Barta's bound for the XXZ model on an 11-site fragment of the face-centred cubic lattice

For 11 spins 1/2, H = Σ (−SᵢˣSⱼˣ − SᵢʸSⱼʸ + SᵢᶻSⱼᶻ) over 20 bonds: 1–2, 1–3, 1–4, 1–5, 2–4, 2–6, 2–8, 3–5, 3–7, 3–9, 4–6, 4–10, 5–7, 5–11, 6–8, 6–10, 7–9, 7–11, 8–10, 9–11. Bound the lowest energy E with total Sᶻ = 1/2, and the step from E to the lowest energy with Sᶻ = 3/2.

Bounds are rounded outwards (lower ones down, upper ones up) unless marked “about”. Errors and the step's range come from the printed bounds.

Every exchange element is −1/2, though the graph has odd loops, so E ≥ min Hψ/ψ for any ψ > 0 on the 462 configurations with 5 spins down. If a counts antiparallel bonds, ψ = 1 has Hψ/ψ = 5 − a. As a is at most 14 and averages 20×2×5×6/(11×10) = 120/11, −9 ≤ E ≤ −5.909.

Take ψ = tᵃ with t = 1.24. Exchanging an antiparallel bond's spins adds −½t^(the change in a) to the diagonal energy. The worst configuration at each a:
a | configurations | down spins of the worst | Hψ/ψ
14 | 32 | {1,5,6,8,9} | −2 − ½(4 + 4t⁻¹ + 5t⁻² + t⁻³) ≥ −7.502
13 | 64 | {1,5,8,9,10} | −1.5 − ½(4t + 3 + 2t⁻¹ + 3t⁻² + t⁻³) ≥ −7.525
12 | 97 | {1,3,4,8,9} | −1 − ½(4t² + t + 2 + 2t⁻¹ + 2t⁻² + t⁻³) ≥ −7.415
11 | 96 | {1,3,8,9,10} | −0.5 − ½(3t² + 5t + 3) ≥ −7.407
10 | 74 | {1,3,5,8,10} | −½(2t³ + 4t² + 4t) ≥ −7.462
9 | 52 | {1,2,3,5,8} | 0.5 − ½(t⁴ + 2t³ + 5t² + t) ≥ −7.053
8 | 27 | {1…5} | 1 − ½(4t³ + 4t²) ≥ −5.889
7 | 8 | {2,6,8,9,10} | 1.5 − ½(t⁴ + t² + 3t + 2) ≥ −3.311
6 | 6 | {1,2,4,8,10} | 2 − ½(2t⁴ + 2 + 2t⁻¹) ≥ −2.171
5 | 4 | {1,2,4,6,8} | 2.5 − ½(2t⁴ + 2t + 1) ≥ −1.605
2 | 2 | {2,4,6,8,10} | 4 − ½(2t⁴) ≥ 1.635
So E ≥ −7.525. Raising t worsens the row a = 10, and lowering it a = 13. Numerically, those values of a hold 4.8% and 28% of the true state's weight.

For comparison, H is half the sum of the stars of 3 and 4 bonds around every site, with the minima −(3 + 2)/4 and −(4 + 2)/4, so E ≥ ½(−4×1.25 − 7×1.5) = −7.75.

The eigenvector certifies −7.05437 ≤ E ≤ −7.05436. Barta's and Rayleigh's bounds, each optimized, with parameters counted after symmetry and errors relative to that upper end:
  tᵃ (1 parameter): −7.521 (6.6%) and −6.885 (2.4%)
  a factor per bond and site (9 parameters): −7.304 (3.5%) and −6.906 (2.1%)
  + pairs at distance 2 (12 parameters): −7.146 (1.3%) and −7.0530 (0.019%)
  + all pairs (14 parameters): −7.142 (1.2%) and −7.0530 (0.019%)
Rayleigh's best t is about 1.357, and at its unrounded value Barta's bound is about −9.0.

With 4 spins down, such functions give [−6.395, −6.3056]. So by them alone the step lies between −6.395 + 7.053 = 0.658 and −6.3056 + 7.142 = 0.8364. That sector's eigenvector certifies [−6.30680, −6.30679], and the two eigenvectors narrow the difference to [0.74756, 0.74758].